Zero-energy scattering off a soft barrier

(a) In three dimensions H = −∇² + V (ħ²/2m = 1), with V = 2 + 2r for r < 1 and V = 0 beyond. The regular zero-energy solution with ℓ = 0 has the radial part 1 − a/r outside. Enclose a.
(b) As in (a), with V = 2 + 4r in place of 2 + 2r.
(c) As in (a), with V = 2 + 6r in place of 2 + 2r.

Bounds are rounded outwards (lower ones down, upper ones up). Gaps and percentages come from the rounded numbers as printed.

(a) Write that part as f. Then f + Kf = 1, where K takes each rⁿ in Vf to (n + 3 − rⁿ⁺²)/((n + 2)(n + 3)). K is positive for the product (f, g) = ∫Vfg r²dr, and a = (1, (1 + K)⁻¹1). The Born terms are mₖ = (1, Kᵏ1).

m₀ = (1, 1) = 2/3 + 1/2 = 7/6. As K ≥ 0, a ≤ 7/6 < 1.16667.

K1 = 5/3 − r²/3 − r³/6, so m₁ = (1, K1) = 10/9 + 5/6 − 2/15 − 1/6 − 1/21 = 503/315. Schwinger's a ≥ 2(1, g) − (g, (1 + K)g) with constant g gives a ≥ m₀²/(m₀ + m₁) = (7/6)²/(1741/630) = 1715/3482 > 0.49253.

m₂ = (K1, K1) = 50/27 + 25/18 − 4/9 − 5/9 − 8/63 + 1/18 + 5/162 + 1/180 = 25013/11340. The same step on m₀ − a = (1, K(1 + K)⁻¹1) gives a ≤ m₀ − m₁²/(m₁ + m₂) = 7/6 − (503/315)²/(43121/11340) < 0.49611.

So 0.49253 ≤ a ≤ 0.49611, a gap of 0.72% of a itself. Numerically (uncertified) a ≈ 0.495727. On the same scale the lower bound misses it by 0.64%, and the upper bounds 1.16667 and 0.49611 by 135% and 0.077%. The partial sums of the Born series Σ(−1)ᵏmₖ are 1.17, −0.430 and 1.78, and it diverges, since its terms have begun to grow.

(b) m₀ = (1, 1) = 2/3 + 1 = 5/3. As K ≥ 0, a ≤ 5/3 < 1.6667.

K1 = 7/3 − r²/3 − r³/3, so m₁ = (1, K1) = 14/9 + 7/3 − 2/15 − 1/3 − 4/21 = 1018/315. Schwinger's a ≥ 2(1, g) − (g, (1 + K)g) with constant g gives a ≥ m₀²/(m₀ + m₁) = (5/3)²/(1543/315) = 875/1543 > 0.5670.

m₂ = (K1, K1) = 98/27 + 49/9 − 28/45 − 14/9 − 6/7 + 1/9 + 10/81 + 2/45 = 17912/2835. The same step on m₀ − a = (1, K(1 + K)⁻¹1) gives a ≤ m₀ − m₁²/(m₁ + m₂) = 5/3 − (1018/315)²/(27074/2835) < 0.5731.

So 0.5670 ≤ a ≤ 0.5731, a gap of 1.1% of a itself. Numerically (uncertified) a ≈ 0.57222. On the same scale the lower bound misses it by 0.91%, and the upper bounds 1.6667 and 0.5731 by 191% and 0.15%. The partial sums of the Born series Σ(−1)ᵏmₖ are 1.67, −1.57 and 4.75, and it diverges, since its terms have begun to grow.

(c) m₀ = (1, 1) = 2/3 + 3/2 = 13/6. As K ≥ 0, a ≤ 13/6 < 2.1667.

K1 = 3 − r²/3 − r³/2, so m₁ = (1, K1) = 2 + 9/2 − 2/15 − 1/2 − 3/7 = 571/105. Schwinger's a ≥ 2(1, g) − (g, (1 + K)g) with constant g gives a ≥ m₀²/(m₀ + m₁) = (13/6)²/(1597/210) = 5915/9582 > 0.6173.

m₂ = (K1, K1) = 6 + 27/2 − 4/5 − 3 − 160/63 + 1/6 + 5/18 + 3/20 = 5777/420. The same step on m₀ − a = (1, K(1 + K)⁻¹1) gives a ≤ m₀ − m₁²/(m₁ + m₂) = 13/6 − (571/105)²/(2687/140) < 0.6259.

So 0.6173 ≤ a ≤ 0.6259, a gap of 1.4% of a itself. Numerically (uncertified) a ≈ 0.62444. On the same scale the lower bound misses it by 1.1%, and the upper bounds 2.1667 and 0.6259 by 247% and 0.23%. The partial sums of the Born series Σ(−1)ᵏmₖ are 2.17, −3.27 and 10.5, and it diverges, since its terms have begun to grow.